Partition function of an Ising spin glass on a Möbius ladder of 4 rungs

Spins σ = ±1 on sites a to h have H = −ΣJσσ′ over 12 bonds.
J = 1: ae, ah, fg, gh
J = −1: ab, bc, bf, cg, de, ef
J = 3: cd, dh
Bound ln Z at kT = 3.

Bounds are rounded outwards (lower ones down, upper ones up), and the gaps between them come from the printed numbers.

As a trial state, keep only the tree ab, bc, cd, de, dh, ef, fg. Correlations multiply along it, with t₁ = tanh(1/3) = 0.3215 and t₃ = tanh(1) = 0.7616, so the other bonds' J⟨σσ⟩ are: ae via bcd, −t₁³t₃; ah via bcd, t₁²t₃²; bf via cde, t₁³t₃; cg via def, −t₁³t₃; gh via fed, t₁³t₃. Gibbs–Bogoliubov adds (t₁²t₃²)/T to 8 ln 2 + 5 ln cosh(1/3) + 2 ln cosh(1), so ln Z ≥ 6.705. Retuning the tree's correlations gives 6.709, with bc moving most, to −0.38.

If a random tree contains each bond with probability ρ, then H is the mean of tree models with couplings J/ρ, and convexity bounds ln Z from above. With the two trees
ah, bf, cd, de, dh, ef, gh
ab, ae, bc, cd, cg, dh, fg
equally likely, ln Z ≤ 8 ln 2 + 5 ln cosh(2/3) + 2 ln cosh(1) ≤ 7.451. Weighting all spanning trees by Π|J| makes ρ = |J| times the effective resistance: it runs from 436/879 on cg to 459/586 on cd. The unrounded values give 7.547.

Any n sites can hold Σρ ≤ n − 1, and within that limit the best ρ evens out |J|/ρ. Taking the densest part each time, and then contracting it, gives cd, dh, with Σ|J| = 6 for two tree bonds; then the rest, with Σ|J| = 10 for five tree bonds. So ln Z ≤ 8 ln 2 + 2 ln cosh(1) + 5 ln cosh(2/3) ≤ 7.451, whatever the signs.

Splitting Z by the relative signs of some spins merges them into one, which feels the sum of their fields. Each line bounds one branch's ln Z with its own best ρ, after any constant ΣJσσ′/T among the merged spins.
c = h: field a − b + 6d; 7 ln 2 + ln cosh(2) + 4 ln cosh(7/12) + ln cosh(1/3) ≤ 6.8768
c = −h: field −a − b − 2g; 7 ln 2 + ln cosh(2/3) + 4 ln cosh(7/12) + ln cosh(1/3) ≤ 5.7593
c = h = e: field 2a − b + 5d − f; 6 ln 2 + ln cosh(5/3) + 3 ln cosh(2/3) + ln cosh(1/3) ≤ 5.845
c = h = −e: field −b + 7d + f; 6 ln 2 + ln cosh(7/3) + 2 ln cosh(1/2) + 2 ln cosh(1/3) ≤ 6.158
c = −h = e: field −b − d − f − 2g; 6 ln 2 + 3 ln cosh(2/3) + 2 ln cosh(1/3) ≤ 4.891
c = −h = −e: field −2a − b + d + f − 2g; 6 ln 2 + 4 ln cosh(3/4) + ln cosh(1/3) ≤ 5.247
c = h = e = b: field a + 5d − 2f; −1/3 + 5 ln 2 + ln cosh(5/3) + ln cosh(2/3) + 2 ln cosh(1/3) ≤ 4.45757
c = h = e = −b: field 3a + 5d; 1/3 + 5 ln 2 + ln cosh(5/3) + ln cosh(1) + ln cosh(1/3) ≤ 5.29598
c = h = −e = b: field −a + 7d; −1/3 + 5 ln 2 + ln cosh(7/3) + 2 ln cosh(1/3) ≤ 4.89107
c = h = −e = −b: field a + 7d + 2f; 1/3 + 5 ln 2 + ln cosh(7/3) + ln cosh(2/3) + 2 ln cosh(1/3) ≤ 5.76521
c = −h = e = b: field −a − d − 2f − 2g; −1/3 + 5 ln 2 + 2 ln cosh(5/6) + 2 ln cosh(1/3) ≤ 3.86791
c = −h = e = −b: field a − d − 2g; 1/3 + 5 ln 2 + ln cosh(2/3) + 3 ln cosh(1/3) ≤ 4.17022
c = −h = −e = b: field −3a + d − 2g; −1/3 + 5 ln 2 + ln cosh(1) + ln cosh(2/3) + 2 ln cosh(1/3) ≤ 3.88278
c = −h = −e = −b: field −a + d + 2f − 2g; 1/3 + 5 ln 2 + 2 ln cosh(5/6) + 2 ln cosh(1/3) ≤ 4.53457
The table sums Z over these branches and those of further splits, giving each its own retuned tree for the lower bound. The spins are picked greedily for the upper bound, in an untimed search. Gaps are relative to ln Z − 8 ln 2, which by enumeration is 1.330.
spins merged | ln Z ≥ | ln Z ≤ | gap | time
ch | 6.773 | 7.160 | 29% | 0.06 s
che | 6.822 | 7.040 | 16% | 0.1 s
cheb | 6.871 | 6.900 | 2.2% | 0.05 s
chebf | 6.874 | 6.875 | 0.075% | 0.02 s

Of four rings of 4 bonds, all are frustrated; of eight rings of 5 bonds, abcde, abcgh, aefgh and cdefg are frustrated. Enumeration gives the levels −12 (×2), −10 (×8), −8 (×14), −6 (×24), … and ln Z = 6.875. Bethe's choice ρ = 1 gives 6.958, which the bounds already show to be too high. At other temperatures, without branching, ln Z is bounded as follows.
T | tree ≥ | exact | reweighted ≤
12 | 5.62 | 5.64 | 5.68
6 | 5.85 | 5.92 | 6.06
3/2 | 9.59 | 9.75 | 11.74
3/4 | 16.93 | 16.97 | 22.06